Tangent bounds for a 3D quantum dot with 12 electrons (10 up, 2 down) at coupling 8

In the 3D continuum and in oscillator units, 12 electrons (10 up, 2 down) have H = Σ (pᵢ² + rᵢ²)/2 + Σ 8/rᵢⱼ, with 66 pairs. Bound the lowest energy E.

Final and intermediate bounds are rounded outwards (lower ones down, upper ones up), with their coefficients rounded in the safe direction. Gaps come from the printed bounds.

1. No repulsion. The shells hold 1, 3, 6 up and 1, 1 down, with 16 quanta in all, so E ≥ 16 + 18 = 34.

2. One tangent. 1/r is convex in r², so 1/r ≥ 3/(2d) − r²/(2d³) for any d > 0, which leaves a solvable oscillator. The sum of rᵢⱼ² is the particle number times the sum of squared distances from the centre of mass, so only the relative modes soften, to a frequency Ω. Here Ω² = 1 − 96/d³ and the constant is 792/d. Filling shells, the relative modes give at least (65/2)Ω. At and near the optimized d:
d = 4.7: Ω = √(1 − 96/4.7³) ≥ 0.2744 and E ≥ 3/2 + (65/2)·0.2744 + 792/4.7 ≥ 178.9
d = 5.9: Ω = √(1 − 96/5.9³) ≥ 0.7297 and E ≥ 3/2 + (65/2)·0.7297 + 792/5.9 ≥ 159.4

3. A tangent for each kind of pair. Take d = 4.6 for the 20 ↑↓ pairs, 4.7 for the 45 ↑↑ pairs and 5 for the one ↓↓ pair.
The ↑ and ↓ clouds oscillate against each other at √(1 − 96/4.6³) ≥ 0.1171.
Within ↑ there are at least 57/2 quanta with zero-point motion, at √(1 − 80/4.7³ − 16/4.6³) ≥ 0.2551.
Within ↓ there are at least 5/2 quanta with zero-point motion, at √(1 − 16/5³ − 80/4.6³) ≥ 0.2238.
E ≥ 3/2 + (3/2)·0.1171 + (57/2)·0.2551 + (5/2)·0.2238 + 240/4.6 + 540/4.7 + 12/5 ≥ 178.9.

4. Onsager's smearing. Smear each electron over a ball of radius 0.44R, which can only lower the repulsion, and add an opposite ball of charge 12 and radius R at their centre of mass. The field's energy is positive, a ball's own is 0.6Q²/radius, and the big one's potential at a distance s is at least 12(3R² − s²)/(2R³). So Σ 1/rᵢⱼ ≥ C/R − Σ rᵢⱼ²/(2R³), with C = 1.5·12² − 0.3·12²·0.44² − 0.6·12² − 0.6·12/0.44 ≥ 104.8, where step 2 had 99.
R = 4.7: Ω = √(1 − 96/4.7³) ≥ 0.2744 and E ≥ 3/2 + (65/2)·0.2744 + 838.4/4.7 ≥ 188.8

5. A determinant. Fill the unit oscillator's orbitals, labelled by Cartesian quanta: (0,0,0) (1,0,0) (0,1,0) (0,0,1) (2,0,0) (1,1,0) (1,0,1) (0,2,0) (0,1,1) (0,0,2) for spin up; (0,0,0) (0,1,0) for spin down. The pair distribution follows from the form factors ⟨a|e^(ik·r)|b⟩, quoted without e^(−x/2), where x = k²/2. Each mode contributes the Laguerre polynomial Lₙ(y) on the diagonal, and the squared modulus (m!/n!)y^(n−m)[Lₘ^(n−m)(y)]² between m < n quanta, with y half the square of that component of k.
Averaged over directions, the square of the diagonal form factors' sum is 144 − 128x + 608x²/15 − 16x³/3 + x⁴/4.
Exchange removes the sum of all squared moduli, 10 + 5x² − x³ + x⁴/4 (spin up) and 2 + x²/5 (spin down).
Halving the rest, Σ⟨e^(ik·rᵢⱼ)⟩ = (66 − 64x + 53x²/3 − 13x³/6)e^(−x). By Fourier transformation, xʲe^(−x) adds to ⟨rˢ⟩ the Gaussian's value times (−s/2)(1 − s/2)…(j − 1 − s/2).
In Σ⟨1/rᵢⱼ⟩ the powers of x count as 1, 1/2, 3/4, 15/8 times √(2/π), which gives (66 − 32 + 53/4 − 65/16)·√(2/π) ≤ 34.459.
No particle can lose a quantum, so the centre of mass is in its ground state, and the relative motion has the oscillator energy 16 + 33/2 = 65/2, half of it kinetic.

6. The upper bound. Stretching only the relative coordinates by t gives ⟨H⟩ ≤ 3/2 + 65/(4t²) + 65t²/4 + 275.68/t. At t = 2.1, E ≤ 208.2.

Result: 188.8 ≤ E ≤ 208.2. Relative to the trial energy's rise above step 1, 174.2, the gaps are 16.8% (one tangent), 16.8% (tangents by spin) and 11.1% (Onsager). The trial state's pairs have an rms distance of 2.1·√(12·(65/2)/66) ≈ 5.10 and a mean 1/r of 0.249, where step 2's tangent at d = 4.7 credits them with 0.194.

The smearing and the same determinant at other couplings, with gaps relative to the upper bound's rise above 34:
Coupling 1.6: 74.96 ≤ 3/2 + (65/2)·√(1 − 19.2/3.1³) + 167.68/3.1 ≤ E ≤ 3/2 + (65/4)(1.35² + 1/1.35²) + 55.1344/1.35 ≤ 80.88, a gap of 12.6%
Coupling 4.8: 137.57 ≤ 3/2 + (65/2)·√(1 − 57.6/4.03³) + 503.04/4.03 ≤ E ≤ 3/2 + (65/4)(1.8² + 1/1.8²) + 165.4032/1.8 ≤ 151.06, a gap of 11.5%
Coupling 12: 244.66 ≤ 3/2 + (65/2)·√(1 − 144/5.3³) + 1257.6/5.3 ≤ E ≤ 3/2 + (65/4)(2.4² + 1/2.4²) + 413.508/2.4 ≤ 270.22, a gap of 10.8%
Coupling 20: 341.1 ≤ 3/2 + (65/2)·√(1 − 240/6.26³) + 2096/6.26 ≤ E ≤ 3/2 + (65/4)(2.8² + 1/2.8²) + 689.18/2.8 ≤ 377.2, a gap of 10.5%
Coupling 40: 538.3 ≤ 3/2 + (65/2)·√(1 − 480/7.85³) + 4192/7.85 ≤ E ≤ 3/2 + (65/4)(3.5² + 1/3.5²) + 1378.36/3.5 ≤ 595.8, a gap of 10.2%